5 spin-polarized fermions with linear attraction and Coulomb repulsion in 2D

In the 2D continuum (ħ = 1), 5 spin-polarized fermions have H = Σ pᵢ²/2 + Σ (1/rᵢⱼ + rᵢⱼ), with 10 pairs. Bound the lowest energy E at zero total momentum.

Final and intermediate bounds are rounded outwards (lower ones down, upper ones up), with their coefficients rounded in the safe direction. Gaps come from the printed numbers.

1. Hall and Post's identity. At zero total momentum Σ pᵢ² = Σ (pᵢ − pⱼ)²/5, so H is 2/5 of a sum over pairs of h = −∇² + 5/(2r) + 5r/2. All 10 pairs are odd in r.

2. A Coulomb envelope. Positive powers of r are convex in 1/r, so they lie above their tangents, and −∇² − g/r ≥ −g²/(2ℓ + 1)² at angular momentum ℓ.
Touching at r = 1.5, h ≥ −∇² + 7.5 − 3.125/r ≥ 7.5 − 3.125²/9 ≥ 6.4149 for odd pairs.
So E ≥ 4·6.4149 ≥ 25.659.

3. Local energies. If φu > 0 and Q = r(h − ε)(φu)/φ ≥ 0, then h ≥ ε at that angular momentum, by Barta's inequality. The polynomial u is the series solution of Q = 0, cut off and rounded down.
Odd pairs are lowest at ℓ = 1.
ε = 6.6, φ = r·exp(−1.4r): Q = −ru″ − (3 − 2.8r)u′ + (6.7 − 8.56r + 2.5r²)u.
Then u = 1 + 2.2r gives Q ≥ 0.1 + 12.3r − 16.4r² + 5.5r³ ≥ 0, as 16.4² ≤ 4·12.3·5.5.
ε = 6.8, φ = r·exp(−2r): Q = −ru″ − (3 − 4r)u′ + (8.5 − 10.8r + 2.5r²)u.
Then u = 1 + 2.8r + 3.0r² gives Q ≥ 0.1 + 0.2r + 21.7r² − 25.4r³ + 7.5r⁴ ≥ 0, as 25.4² ≤ 4·21.7·7.5.
ε = 6.98, φ = r·exp(−2.3r): Q = −ru″ − (3 − 4.6r)u′ + (9.4 − 12.27r + 2.5r²)u.
Then u = 1 + 3.13r + 3.94r² + 2.49r³ gives Q ≥ 0.01 + 0.03r + 0.0289r² + 17.24r³ − 20.71r⁴ + 6.225r⁵ ≥ 0, as 20.71² ≤ 4·17.24·6.225.
ε = 7.14, φ = r·exp(−3.3r): Q = −ru″ − (3 − 6.6r)u′ + (12.4 − 18.03r + 2.5r²)u.
Then u = 1 + 4.133r + 7.562r² + 8.104r³ + 5.622r⁴ + 2.597r⁵ + 0.7666r⁶ gives Q ≥ 0.001 + 0.001r + 0.00921r² + 0.01044r³ + 0.02848r⁴ + 0.00234r⁵ + 7.0942r⁶ − 7.3293r⁷ + 1.9165r⁸ ≥ 0, as 7.3293² ≤ 4·7.0942·1.9165.
The first polynomial gives E ≥ 4·6.6 = 26.4, and the last E ≥ 4·7.14 = 28.56.

4. A trial state. Fill the unit oscillator's orbitals, labelled by right and left circular quanta: (0,0) (1,0) (0,1) (2,0) (1,1) for all spins parallel. The pair distribution follows from the form factors ⟨a|e^(ik·r)|b⟩, quoted without e^(−x/2), where x = k²/2. Each mode contributes the Laguerre polynomial Lₙ(y) on the diagonal, and the squared modulus (m!/n!)y^(n−m)[Lₘ^(n−m)(y)]² between m < n quanta, with y = x/2. The squared form factors between different orbitals are x/2 for (0,0)(1,0), (0,0)(0,1); x²/8 for (0,0)(2,0); x²/4 for (0,0)(1,1), (1,0)(0,1); x − x²/2 + x³/16 for (1,0)(2,0); x/2 − x²/2 + x³/8 for (1,0)(1,1), (0,1)(1,1); x³/16 for (0,1)(2,0); x²/2 − x³/4 + x⁴/32 for (2,0)(1,1).
The diagonal form factors sum to 5 − 3x + 3x²/8, whose square is 25 − 30x + 51x²/4 − 9x³/4 + 9x⁴/64.
Exchange removes the sum of all squared moduli, 5 + 5x²/2 − x³/2 + 9x⁴/64.
Halving the rest, Σ⟨e^(ik·rᵢⱼ)⟩ = (10 − 15x + 41x²/8 − 7x³/8)e^(−x). By Fourier transformation, xʲe^(−x) adds to ⟨rˢ⟩ the Gaussian's value times (−s/2)(1 − s/2)…(j − 1 − s/2).
In Σ⟨1/rᵢⱼ⟩ the powers of x count as 1, 1/2, 3/4, 15/8 times √(π/2), which gives (10 − 15/2 + 123/32 − 105/64)·√(π/2) ≤ 5.8945.
In Σ⟨rᵢⱼ⟩ the powers of x count as 1, −1/2, −1/4, −3/8 times √(π/2), which gives (10 + 15/2 − 41/32 + 21/64)·√(π/2) ≤ 20.739.
No particle can lose a quantum, so the centre of mass is in its ground state, and the relative motion has the oscillator energy 6 + 4 = 10, half of it kinetic.

5. The upper bound. Stretching that state by t gives ⟨H⟩ ≤ 5/t² + 5.8945/t + 20.739t. At t = 0.9, E ≤ 31.388.

Result: 28.56 ≤ E ≤ 31.388. Relative to the trial state's kinetic energy, 5/0.9² ≈ 6.17, the gaps are 92.9% (Coulomb envelope), 80.8% (first polynomial) and 45.8% (last polynomial). The pair's numerical solution, which guided each ε, would give 28.782 (uncertified).

Second case. 5 spin-polarized fermions have H = Σ pᵢ²/2 + Σ (2/rᵢⱼ + rᵢⱼ), with 10 pairs.

1. Hall and Post's identity. At zero total momentum Σ pᵢ² = Σ (pᵢ − pⱼ)²/5, so H is 2/5 of a sum over pairs of h = −∇² + 5/r + 5r/2. All 10 pairs are odd in r.

2. A Coulomb envelope.
Touching at r = 1.74, h ≥ −∇² + 8.7 − 2.569/r ≥ 8.7 − 2.569²/9 ≥ 7.9666 for odd pairs.
So E ≥ 4·7.9666 ≥ 31.866.

3. Local energies.
Odd pairs are lowest at ℓ = 1.
ε = 8.0, φ = r·exp(−r): Q = −ru″ − (3 − 2r)u′ + (8 − 9r + 2.5r²)u.
Then u = 1 + 2.6r gives Q ≥ 0.2 + 17r − 20.9r² + 6.5r³ ≥ 0, as 20.9² ≤ 4·17·6.5.
ε = 8.3, φ = r·exp(−1.6r): Q = −ru″ − (3 − 3.2r)u′ + (9.8 − 10.86r + 2.5r²)u.
Then u = 1 + 3.2r + 3.8r² gives Q ≥ 0.2 + 0.34r + 29.3r² − 33.3r³ + 9.5r⁴ ≥ 0, as 33.3² ≤ 4·29.3·9.5.
ε = 8.47, φ = r·exp(−2r): Q = −ru″ − (3 − 4r)u′ + (11 − 12.47r + 2.5r²)u.
Then u = 1 + 3.66r + 5.30r² + 3.83r³ gives Q ≥ 0.02 + 0.03r + 0.1098r² + 31.14r³ − 34.52r⁴ + 9.575r⁵ ≥ 0, as 34.52² ≤ 4·31.14·9.575.
ε = 8.67, φ = r·exp(−3.1r): Q = −ru″ − (3 − 6.2r)u′ + (14.3 − 18.28r + 2.5r²)u.
Then u = 1 + 4.76r + 9.91r² + 12.0r³ + 9.39r⁴ + 4.93r⁵ + 1.70r⁶ gives Q ≥ 0.02 + 0.02r + 0.0842r² + 0.1852r³ + 0.014r⁴ + 0.0798r⁵ + 20.90r⁶ − 18.76r⁷ + 4.25r⁸ ≥ 0, as 18.76² ≤ 4·20.90·4.25.
The first polynomial gives E ≥ 4·8.0 = 32, and the last E ≥ 4·8.67 = 34.68.

4. A trial state. As in the last case.

5. The upper bound. Stretching that state by t gives ⟨H⟩ ≤ 5/t² + 11.789/t + 20.739t. At t = 1.02, E ≤ 37.518.

Result: 34.68 ≤ E ≤ 37.518. Relative to the trial state's kinetic energy, 5/1.02² ≈ 4.81, the gaps are 118% (Coulomb envelope), 115% (first polynomial) and 59.0% (last polynomial). The pair's numerical solution would give 35.073 (uncertified).

Third case. 5 spin-polarized fermions have H = Σ pᵢ²/2 + Σ (4/rᵢⱼ + rᵢⱼ), with 10 pairs.

1. Hall and Post's identity. At zero total momentum Σ pᵢ² = Σ (pᵢ − pⱼ)²/5, so H is 2/5 of a sum over pairs of h = −∇² + 10/r + 5r/2. All 10 pairs are odd in r.

2. A Coulomb envelope.
Touching at r = 2.2, h ≥ −∇² + 11 − 2.1/r ≥ 11 − 2.1²/9 = 10.51 for odd pairs.
So E ≥ 4·10.51 = 42.04.

3. Local energies.
Odd pairs are lowest at ℓ = 1.
ε = 10.9, φ = r·exp(−1.7r): Q = −ru″ − (3 − 3.4r)u′ + (15.1 − 13.79r + 2.5r²)u.
Then u = 1 + 5.03r + 9.90r² + 9.99r³ gives Q ≥ 0.01 + 0.065r + 0.0963r² + 128.8r³ − 113.1r⁴ + 24.97r⁵ ≥ 0, as 113.1² ≤ 4·128.8·24.97.
ε = 11.16, φ = r·exp(−2.7r): Q = −ru″ − (3 − 5.4r)u′ + (18.1 − 18.45r + 2.5r²)u.
Then u = 1 + 6.033r + 15.41r² + 22.43r³ + 20.83r⁴ + 12.90r⁵ + 5.282r⁶ gives Q ≥ 0.001 + 0.0455r + 0.09015r² + 0.197r³ + 0.1425r⁴ + 0.0155r⁵ + 80.811r⁶ − 65.203r⁷ + 13.205r⁸ ≥ 0, as 65.203² ≤ 4·80.811·13.205.
The first polynomial gives E ≥ 4·10.9 = 43.6, and the last E ≥ 4·11.16 = 44.64.

4. A trial state. As in the last case.

5. The upper bound. Stretching that state by t gives ⟨H⟩ ≤ 5/t² + 23.578/t + 20.739t. At t = 1.236, E ≤ 47.9824.

Result: 44.64 ≤ E ≤ 47.9824. Relative to the trial state's kinetic energy, 5/1.236² ≈ 3.27, the gaps are 182% (Coulomb envelope), 134% (first polynomial) and 102% (last polynomial). The pair's numerical solution would give 45.2604 (uncertified).